XY ladder of six spins with a staggered mode

With Pauli matrices X, Y, Z, and no cut-off on the quanta, whose energy is the unit,
H = h + a†a + gV(a + a†), g = 0.2,
h = 0.5(Z₁ + Z₂ + Z₃ + Z₄ + Z₅ + Z₆) − 0.25(X₁X₂ + Y₁Y₂ + X₁X₄ + Y₁Y₄ + X₂X₃ + Y₂Y₃ + X₂X₅ + Y₂Y₅ + X₃X₆ + Y₃Y₆ + X₄X₅ + Y₄Y₅ + X₅X₆ + Y₅Y₆),
V = Z₁ − Z₂ + Z₃ − Z₄ + Z₅ − Z₆.
Enclose the lowest energy E.

Bounds are rounded outwards (lower ones down, upper ones up). Gaps come from the printed numbers.

h has the lowest level −3.2071. With |A|² = A†A, dropping |a + gV|² leaves h − 0.04V² ≥ −3.368, where
V² = 6 − 2(Z₁Z₂ − Z₁Z₃ + Z₁Z₄ − Z₁Z₅ + Z₁Z₆ + Z₂Z₃ − Z₂Z₄ + Z₂Z₅ − Z₂Z₆ + Z₃Z₄ − Z₃Z₅ + Z₃Z₆ + Z₄Z₅ − Z₄Z₆ + Z₅Z₆).
The bound ignores the commutators
C = [h, V] = −i(X₁Y₂ − Y₁X₂ + X₁Y₄ − Y₁X₄ − X₂Y₃ + Y₂X₃ − X₂Y₅ + Y₂X₅ + X₃Y₆ − Y₃X₆ − X₄Y₅ + Y₄X₅ + X₅Y₆ − Y₅X₆),
D = [V, C] = 4(X₁X₂ + Y₁Y₂ + X₁X₄ + Y₁Y₄ + X₂X₃ + Y₂Y₃ + X₂X₅ + Y₂Y₅ + X₃X₆ + Y₃Y₆ + X₄X₅ + Y₄Y₅ + X₅X₆ + Y₅Y₆),
C†C = 14 − 2(Z₁Z₂ − X₁X₃ − Y₁Y₃ + Z₁Z₄ + Z₂Z₃ + Z₂Z₅ + Z₃Z₆ + Z₄Z₅ − X₄X₆ − Y₄Y₆ + Z₅Z₆) + 4(X₁X₅ + Y₁Y₅ + X₂X₄ + Y₂Y₄ + X₂X₆ + Y₂Y₆ + X₃X₅ + Y₃Y₅) − 2(X₁X₂Y₃Y₄ − X₁Y₂X₃Y₄ − Y₁X₂Y₃X₄ + Y₁Y₂X₃X₄ − X₁Y₂X₃Y₆ + X₁Y₂Y₃X₆ + Y₁X₂X₃Y₆ − Y₁X₂Y₃X₆ + X₁X₂Y₄Y₅ + X₁Y₂X₄Y₅ + Y₁X₂Y₄X₅ + Y₁Y₂X₄X₅ − X₁Y₂X₅Y₆ + X₁Y₂Y₅X₆ + Y₁X₂X₅Y₆ − Y₁X₂Y₅X₆ − X₁X₃Y₄Y₆ + X₁Y₃Y₄X₆ + Y₁X₃X₄Y₆ − Y₁Y₃X₄X₆ − X₁Y₄X₅Y₆ + X₁Y₄Y₅X₆ + Y₁X₄X₅Y₆ − Y₁X₄Y₅X₆ − X₂Y₃X₄Y₅ + X₂Y₃Y₄X₅ + Y₂X₃X₄Y₅ − Y₂X₃Y₄X₅ + X₂X₃Y₅Y₆ + X₂Y₃X₅Y₆ + Y₂X₃Y₅X₆ + Y₂Y₃X₅X₆ + X₃X₄Y₅Y₆ − X₃Y₄X₅Y₆ − Y₃X₄Y₅X₆ + Y₃Y₄X₅X₆) + 4(X₁Y₂Y₄X₅ + Y₁X₂X₄Y₅ + X₂Y₃Y₅X₆ + Y₂X₃X₅Y₆).

Eigenstates have ⟨[H, Va]⟩ = ⟨(C − V)a − gV²⟩ = 0. Adding cg times this and its adjoint turns the square into |a + g(1 − c)V − gcC|², and leaves h − g²[(1 + c²)V² − c(1 − c)D + c²C†C]. Its lowest level, a lower bound on E for any c, is at least −3.309 at c = 0.1, −3.294 at 0.15, −3.288 at 0.2, −3.291 at 0.25 and −3.304 at 0.3 (near the best of eleven values tried, 30 ms in all). For c = 0.2 the operator is
h − 0.0416V² + 0.0064D − 0.0016C†C.

The adiabatic bound works with the coordinate q = (a + a†)/2 instead. The zero-point energy of an oscillator of frequency κ gives a†a ≥ (1 − κ²)q² − (1 − κ)/2, and what is left can be minimized at each q. The lowest level of h + 0.4qV is concave in q, so it lies above its chords, and its slope is at most 2.4 in size. At q = 0, ±0.2, …, ±1.4 it is at least −3.208, −3.218, −3.249, −3.3, −3.367, −3.544, −3.759, −4.06. With κ = 0.65 the worst piece is −3.208 − 0.05q + 0.5775q² − 0.175, at q ≈ 0.043, so E ≥ −3.385. A finer and wider grid gives −3.383 at κ = 0.65, and a coherent state at q = 0 gives E ≤ −3.207.

Ritz gives −3.2533 with 1 quantum and −3.25549 with 2. From below, E ≥ x if every 64×64 pivot Fₙ = h + n − x − (n + 1)g²VFₙ₊₁⁻¹V is positive, where a completed square shows Fₙ ≥ n/2 for large n. With that and Ritz at 17 quanta, E is in [−3.2556024, −3.2556023] (0.1 s). Relative to the shift from h's level (≈ 0.0485) the gaps are 232% (square), 67% (commutator) and 263% (adiabatic).

uncertified means | h | V² | D | C†C
lowest level at c = 0 | −3.21 | 4.00 | 19.31 | 23.31
at c = 0.2 | −3.21 | 4.00 | 19.31 | 23.31
Ritz state, with ⟨a†a⟩ ≈ 0.017 | −3.17 | 4.00 | 18.75 | 23.31

As g varies, with the lower bounds on the left:
g | square | commutator (c) | adiabatic (κ) | E | coherent state
0.05 | −3.218 | −3.213 (0.2) | −3.218 (0.98) | [−3.211, −3.210] | −3.207
0.1 | −3.248 | −3.228 (0.2) | −3.243 (0.93) | [−3.219, −3.218] | −3.207
0.15 | −3.298 | −3.253 (0.2) | −3.298 (0.82) | [−3.234, −3.233] | −3.207
0.2 | −3.368 | −3.288 (0.2) | −3.383 (0.65) | [−3.256, −3.255] | −3.207
0.3 | −4.020 | −3.843 (0.15) | −4.122 (0.1) | [−3.679, −3.678] | −3.642
0.4 | −6.180 | −6.083 (0.1) | −6.477 (0.05) | [−5.998, −5.997] | −5.985